Weighted clusters for the spin-1 Heisenberg model on the bilayer triangular lattice, J = (0.2, 1)

Spins 1 sit on the infinite bilayer triangular lattice. Its 2D cell has two sites (A1, A2), and A1(1,0) is A1 shifted by (1,0) cells. Each cell's seven bonds form two symmetry classes:
class 1, J₁ = 0.2: A1–A1(1,0), A1–A1(0,1), A1–A1(1,−1), A2–A2(1,0), A2–A2(0,1), A2–A2(1,−1) (in a layer, making separate nets)
class 2, J₂ = 1: A1–A2 (rungs, making dimers)
H = Σ J Sᵢ·Sⱼ counts each bond once, with ħ = 1. Bound the ground-state energy per site, e.

Bounds are rounded outwards (lower ones down, upper ones up), and a tiny safety margin can shift even round values. Unless stated otherwise, gaps and percentages come from the printed numbers.

Let c₁, c₂ be the means of ⟨S·S⟩ over each class. Then e = 0.6 c₁ + 0.5 c₂. Adding angular momenta shows c₁ + c₂ ≥ −3 on a two-arm star (A1, A2, A1(1,0)) and 2c₁ + c₂ ≥ −4 on a three-arm star (A1, A2, A1(1,0), A1(−1,0)). Multiplying by 0.4 and 0.1 and summing gives e ≥ −1.6000.

Any state bounds e from above. These repeat a unit along the given cell vectors, perhaps with commuting or disjoint gates on top, so that interval arithmetic can evaluate them on the infinite lattice.
optimized unit | repeated by | e ≤
six unentangled spins | (1,1) (1,−2) | −0.8 + 10⁻⁶
six spins with 21 commuting gates exp(−iθSᶻSᶻ), one a bond, in local axes | (1,1) (1,−2) | −1.0135
one 10-site and one 8-site cluster | (4,−5) (1,1) | −1.0635
one 10-site and one 8-site cluster joined by six 3-site gates | (4,−5) (1,1) | −1.0780

For Anderson's cluster bound, spread one cell's total couplings, 1.2 for c₁ and 1 for c₂, over the matching terms in a cluster, to make an operator W. Averaged over its symmetry copies, ⟨W⟩ = 2e in the ground state, so e ≥ λ/2 for its lowest eigenvalue λ. The weights can be tuned, and other terms added with weights that cancel over equivalent places, since neither changes that average. These are six of 30 clusters tried with tuned weights, each the best trade-off of bound and simplicity in its size range, except III, picked as a weaker contrast:
I, a class-1 triangle with one of its twelve neighbours: A1, A1(1,0), A1(0,1), A2(1,0)
II, a class-1 bond with three of its ten neighbours: A1, A1(1,0), A2, A1(0,1), A1(1,−1)
III, a class-1 triangle with three of its twelve neighbours: A1, A1(1,0), A1(0,1), A2, A2(1,0), A2(0,1)
IV, A1 with six of its seven neighbours: A1, A1(−1,0), A1(0,−1), A1(−1,1), A1(0,1), A1(1,−1), A2
V, a square with four of its 16 neighbours: A1, A2, A2(1,0), A1(1,0), A1(0,1), A1(1,−1), A1(0,−1), A1(−1,1)
VI, a class-1 triangle with seven of its twelve neighbours: A1, A1(1,0), A1(0,1), A2(1,0), A2, A2(0,1), A1(1,1), A1(1,−1), A1(2,0), A1(2,−1)

The table has certified lower bounds on e, with the number of free weights in brackets. The gap is from a row's best bound to the best trial state's energy, relative to that energy's magnitude, 1.0780.
cluster | sites | bonds by class | equal weights | tuned weights | added pair terms | added four-site terms | gap | seconds
I | 4 | 3+1 | −1.4001 | −1.2631 (1) | −1.2512 (2) | none free | 16% | <0.1
II | 5 | 5+1 | −1.4004 | −1.2277 (2) | −1.2171 (6) | −1.2062 (7) | 12% | 0.1
III | 6 | 6+3 | −1.2492 | none free | none free | none free | 16% | <0.1
IV | 7 | 9+1 | −1.4011 | −1.1919 (4) | −1.1847 (16) | −1.1801 (47) | 9.5% | 2
V | 8 | 10+2 | −1.3182 | −1.1762 (6) | −1.1661 (24) | −1.1604 (69) | 7.6% | 6
VI | 10 | 15+3 | −1.2728 | −1.1573 (9) | −1.1479 (36) | not run | 6.5% | 33
On VI, tuned weights close 59% of the gap from −1.2728 and added pair terms 4.8%. The 5 sites of II beat the 6 of III by 0.043.

Number the sites of VI from 1 to 10. Each row's terms share its weight evenly.
for | terms | equal weight | mean in a ground state of that W | tuned weight
c₁ | 1–2, 2–3 | 0.16 | −0.358 | 0.38
c₁ | 1–3 | 0.08 | −0.504 | 0.07
c₁ | 1–8, 3–7 | 0.16 | −0.688 | 0.12
c₁ | 2–7, 2–8 | 0.16 | 0.033 | 0.27
c₁ | 2–9, 2–10 | 0.16 | −0.062 | 0.23
c₁ | 4–5, 4–6 | 0.16 | −0.387 | 0.04
c₁ | 5–6 | 0.08 | −0.525 | 0.02
c₁ | 7–9, 8–10 | 0.16 | −1.659 | 0.05
c₁ | 9–10 | 0.08 | −1.224 | 0.02
c₂ | 1–5, 3–6 | 2/3 | −1.838 | 0.27
c₂ | 2–4 | 1/3 | −1.921 | 0.73
Equal weights let c₁ be −1.659 on 7–9 but 0.033 on the equivalent 2–7. Tuning gives these two terms the weights 0.025 and 0.14, and both means become −0.436 in a mixture of the tuned W's lowest states. For total Sᶻ = 0, 1, 2, 3, 4, W's lowest levels are −2.3149, −2.3149, −2.3149, −2.3145, −2.3037, and no other sector goes below the least of them. With these rounded weights, interval Cholesky factorization proves W ≥ −2.3150, so e ≥ −1.1575. The table's −1.1573 comes from a separate certificate, with the weights tuned to seven decimals.

That optimum still tells apart operators that the lattice makes equivalent. Added terms equalize the sets (a), (b) and (c) in turn, each the best of up to four tried, using 15 of the 27 further free weights.
set | added terms | mean just before its turn | weight
(a) | S·S on 1–7, 3–8 | 0.643 | −0.017
(a) | S·S on 1–10, 3–9 | 0.603 | −0.027
(a) | S·S on 7–10, 8–9 | 0.952 | 0.044
(b) | (S·S)² on 1–2, 2–3 | 1.565 | 0.014
(b) | (S·S)² on 1–3 | 1.562 | 0.002
(b) | (S·S)² on 1–8, 3–7 | 1.520 | −0.01
(b) | (S·S)² on 2–7, 2–8 | 1.539 | −0.017
(b) | (S·S)² on 2–9, 2–10 | 1.523 | −0.001
(b) | (S·S)² on 4–5, 4–6 | 1.566 | 0.015
(b) | (S·S)² on 5–6 | 1.563 | 0.001
(b) | (S·S)² on 7–9, 8–10 | 1.131 | −0.003
(b) | (S·S)² on 9–10 | 1.106 | −0.001
(c) | S·S on 1–4, 3–4 | 0.388 | 0.055
(c) | S·S on 1–6, 3–5 | 0.389 | −0.067
(c) | S·S on 2–5, 2–6 | 0.391 | −0.332
(c) | S·S on 4–7, 4–8 | 0.393 | 0.199
(c) | S·S on 4–9, 4–10 | 0.393 | 0.22
(c) | S·S on 5–8, 6–7 | 0.371 | −0.075
The eleven earlier weights are now 0.312, 0.033, 0.048, 0.424, 0.424, −0.114, 0.015, 0.033, 0.025, 0.31, 0.69. With this rounding, W ≥ −2.2965, so e ≥ −1.1483, a gain of 0.0092. With unrounded weights, the three steps bring 82%, 10% and 8% of the gain. The table's −1.1479 comes from a separate certificate, with all 36 free weights tuned to seven decimals.

The best lower bound is the table's entry for VI with added pair terms, whose certificate isn't printed. So −1.1479 ≤ e ≤ −1.0780, which is 0.2780 to 0.3479 below the unentangled state's −0.8.
uncertified mean | optimum of cluster VI | best trial state | difference × coefficient in e
c₁ | −0.4246 | −0.2950 | 0.0778
c₂ | −1.7862 | −1.8021 | −0.0080
The last column adds up to 0.0698, which differs from cluster VI's gap of 0.0699 owing to rounding.

Retuning cluster V, without added terms, at other values of J₁ gives these bounds, beside its uncertified means:
J₁ | e ≥ | c₁ | c₂
−0.4 | −1.8614 | 0.95 | −1.45
−0.2 | −1.3156 | 0.84 | −1.62
0 | −1.0001 | 0.00 | −2.00
0.4 | −1.5003 | −0.59 | −1.58
0.6 | −1.8707 | −0.64 | −1.44
1 | −2.6633 | −0.68 | −1.27
Used as a trial state at another J₁, the original ground state has energy e + (3c₁)(J₁ − 0.2), which can't be below that row's bound. Since e ≤ −1.0780, J₁ = 1 gives c₁ ≥ (−2.6633 + 1.0780)/2.4 ≥ −0.661 and J₁ = 0 gives c₁ ≤ (−1.0001 + 1.0780)/(−0.6) ≤ −0.129.